Ground-state bootstrap of a tetrahedron of quartic oscillators

On the whole of ℝ⁴, with ħ = 1, H = ½(p_x² + p_y² + p_z² + p_w²) + V and
  V = 0.5(x² + y² + z² + w²) + (x⁴ + y⁴ + z⁴ + w⁴) + 0.25[(x² − w²)² + (x² − y²)² + (x² − z²)² + (y² − w²)² + (y² − z²)² + (z² − w²)²].
Bound the ground energy E₀ on both sides.

Bounds, including derived ones, are rounded outwards (lower ones down, upper ones up). Widths and growth factors come from the printed numbers, and keep two significant digits.

Expanded, V = 1.75x⁴ − 0.5x²y² − 0.5x²z² − 0.5x²w² + 1.75y⁴ − 0.5y²z² − 0.5y²w² + 1.75z⁴ − 0.5z²w² + 1.75w⁴ + 0.5x² + 0.5y² + 0.5z² + 0.5w². The ground state is invariant under w → −w, z → −z, y → −y, x → −x, (z, w) → (w, z), (y, z) → (z, y) and (x, y) → (y, x). The partial derivatives of V are
  V_x = 7x³ − xy² − xz² − xw² + x
  V_y = −x²y + 7y³ − yz² − yw² + y
  V_z = −x²z − y²z + 7z³ − zw² + z
  V_w = −x²w − y²w − z²w + 7w³ + w
Stationarity, ⟨[H, O]⟩ = 0, gives
  O = xp_x: ⟨p_x²⟩ = 7⟨x⁴⟩ − ⟨x²y²⟩ − ⟨x²z²⟩ − ⟨x²w²⟩ + ⟨x²⟩
So E₀ = ⟨ε⟩, with ε = 5.25x⁴ − 1.5x²y² − 1.5x²z² − 1.5x²w² + 5.25y⁴ − 1.5y²z² − 1.5y²w² + 5.25z⁴ − 1.5z²w² + 5.25w⁴ + x² + y² + z² + w².

Every state has ⟨O†O⟩ ≥ 0, and the ground state also has ⟨O†[H, O]⟩ ≥ 0, as O cannot lower its energy. For O = ∂_x + W, with a polynomial W, these are ⟨P⟩ ≥ 0 and ⟨N⟩ ≥ 0, where
  P = xV_x + W² − W_x, N = ½V_xx − 2WV_x + 0.5|∇W|², and likewise in the other variables.

From below:
  O = ∂_x + 1.5x: P₁ = 7x⁴ − x²y² − x²z² − x²w² + 3.25x² − 1.5
  O = ∂_y + 1.5y: P₂ = −x²y² + 7y⁴ − y²z² − y²w² + 3.25y² − 1.5
  O = ∂_z + 1.5z: P₃ = −x²z² − y²z² + 7z⁴ − z²w² + 3.25z² − 1.5
  O = ∂_w + 1.5w: P₄ = −x²w² − y²w² − z²w² + 7w⁴ + 3.25w² − 1.5
  ε − 0.5P₁ − 0.5P₂ − 0.5P₃ − 0.5P₄ = 1.75x⁴ − 0.5x²y² − 0.5x²z² − 0.5x²w² + 1.75y⁴ − 0.5y²z² − 0.5y²w² + 1.75z⁴ − 0.5z²w² + 1.75w⁴ − 0.625x² − 0.625y² − 0.625z² − 0.625w² + 3
This equals 2.58 + vᵀGv, where the positive pivots of G's Gaussian elimination show that it is a sum of squares:
  v = (w², z², y², x², 1), G = [1.75, −0.25, −0.25, −0.25, −0.3125; −0.25, 1.75, −0.25, −0.25, −0.3125; −0.25, −0.25, 1.75, −0.25, −0.3125; −0.25, −0.25, −0.25, 1.75, −0.3125; −0.3125, −0.3125, −0.3125, −0.3125, 0.42], pivots ≈ 1.8, 1.7, 1.7, 1.6, 0.029
Hence E₀ ≥ 2.58.

From above:
  O = ∂_x + 3.2x: N₅ = −44.8x⁴ + 6.4x²y² + 6.4x²z² + 6.4x²w² + 4.1x² − 0.5y² − 0.5z² − 0.5w² + 5.62
  O = ∂_y + 3.2y: N₆ = 6.4x²y² − 44.8y⁴ + 6.4y²z² + 6.4y²w² − 0.5x² + 4.1y² − 0.5z² − 0.5w² + 5.62
  O = ∂_z + 3.2z: N₇ = 6.4x²z² + 6.4y²z² − 44.8z⁴ + 6.4z²w² − 0.5x² − 0.5y² + 4.1z² − 0.5w² + 5.62
  O = ∂_w + 3.2w: N₈ = 6.4x²w² + 6.4y²w² + 6.4z²w² − 44.8w⁴ − 0.5x² − 0.5y² − 0.5z² + 4.1w² + 5.62
  −ε − 0.2N₅ − 0.2N₆ − 0.2N₇ − 0.2N₈ = 3.71x⁴ − 1.06x²y² − 1.06x²z² − 1.06x²w² + 3.71y⁴ − 1.06y²z² − 1.06y²w² + 3.71z⁴ − 1.06z²w² + 3.71w⁴ − 1.52x² − 1.52y² − 1.52z² − 1.52w² − 4.496
This equals −5.65 + vᵀGv:
  v = (w², z², y², x², 1), G = [3.71, −0.53, −0.53, −0.53, −0.76; −0.53, 3.71, −0.53, −0.53, −0.76; −0.53, −0.53, 3.71, −0.53, −0.76; −0.53, −0.53, −0.53, 3.71, −0.76; −0.76, −0.76, −0.76, −0.76, 1.154], pivots ≈ 3.7, 3.6, 3.5, 3.4, 0.064
Hence E₀ ≤ 5.65.

Give weight 1 to x, y, z and w and weight 2 to each momentum. Both conditions, for all O up to a total weight, and stationarity, for products of two such O, form a semidefinite program in the moments. Its least and greatest ⟨H⟩ bound E₀, and its duals are checked exactly. The width between the bounds is relative to the zero-point energy, E₀ − min V ≈ 3.52.

constraints | free moments | lower | upper | width | seconds
⟨V⟩ with position moments only | 3 | 0 | none | — | 0.03
weight 2, without ⟨O†[H, O]⟩ ≥ 0 | 3 | 2.61 | none | — | 0.1
weight 2 (19 operators) | 3 | 2.61 | 5.36 | 0.78 | 0.08
weight 3 (55 operators) | 7 | 3.5138 | 3.63 | 0.033 | 0.4
weight 4 (140 operators) | 14 | 3.523135 | 3.5250 | 5.3×10⁻⁴ | 1
weight 5 (316 operators) | 25 | 3.5231905 | 3.5231952 | 1.3×10⁻⁶ | 4
weight 6 (660 operators) | 44 | 3.52319162 | 3.52319167 | 1.4×10⁻⁸ | 10

Trial states give E₀ ≤ 3.5246 (Hartree product) and E₀ ≤ 3.52319247 (15 oscillator states a variable). The bootstrap's upper bound passes the first at weight 5.

With constraints left out at weight 4, each bound's distance from the opposite end of the best interval, [3.52319162, 3.52319167], grows by the factor in brackets:

restriction | lower | upper
momenta appear in no product | 3.501 (×390) | 5.36 (×1000)
no product of two momenta | 3.52278 (×7.3) | 3.5253 (×1.2)
no O above weight 2 mixes variables | 3.474 (×870) | 3.63 (×59)
no O above weight 2 mixes three variables | 3.523135 (×1.0) | 3.5251 (×1.1)
⟨O†[H, O]⟩ ≥ 0 only to weight 3, stationarity kept | 3.5138 (×170) | 3.63 (×59)

The same constraints bound other means. The further columns are uncertified.

mean of | certified at weight 4 | a loose optimum at weight 2, without ⟨O†[H, O]⟩ ≥ 0 | Hartree product state
x² | [0.23230, 0.23296] | 0.33 | 0.23
x²y² | [0.05486, 0.05525] | 0.11 | 0.054
x⁴ | [0.14702, 0.14716] | 0.11 | 0.15
p_x² | [1.09673, 1.09752] | 0.76 | 1.10

The covariance of x² and y² is in [0.00058, 0.00129], so they are correlated. O = x − 0.1x³ + 0.02xy² + 0.02xz² + 0.02xw² has zero mean, ⟨O[H, O]⟩ ≤ 0.4502 and ⟨O²⟩ ≥ 0.2105, so E₁ − E₀ ≤ 2.139 (diagonalization gives 2.130). The variance of x is at least 0.232, so the dipole sum rule makes its polarizability at least 4 × 0.232² ≥ 0.215.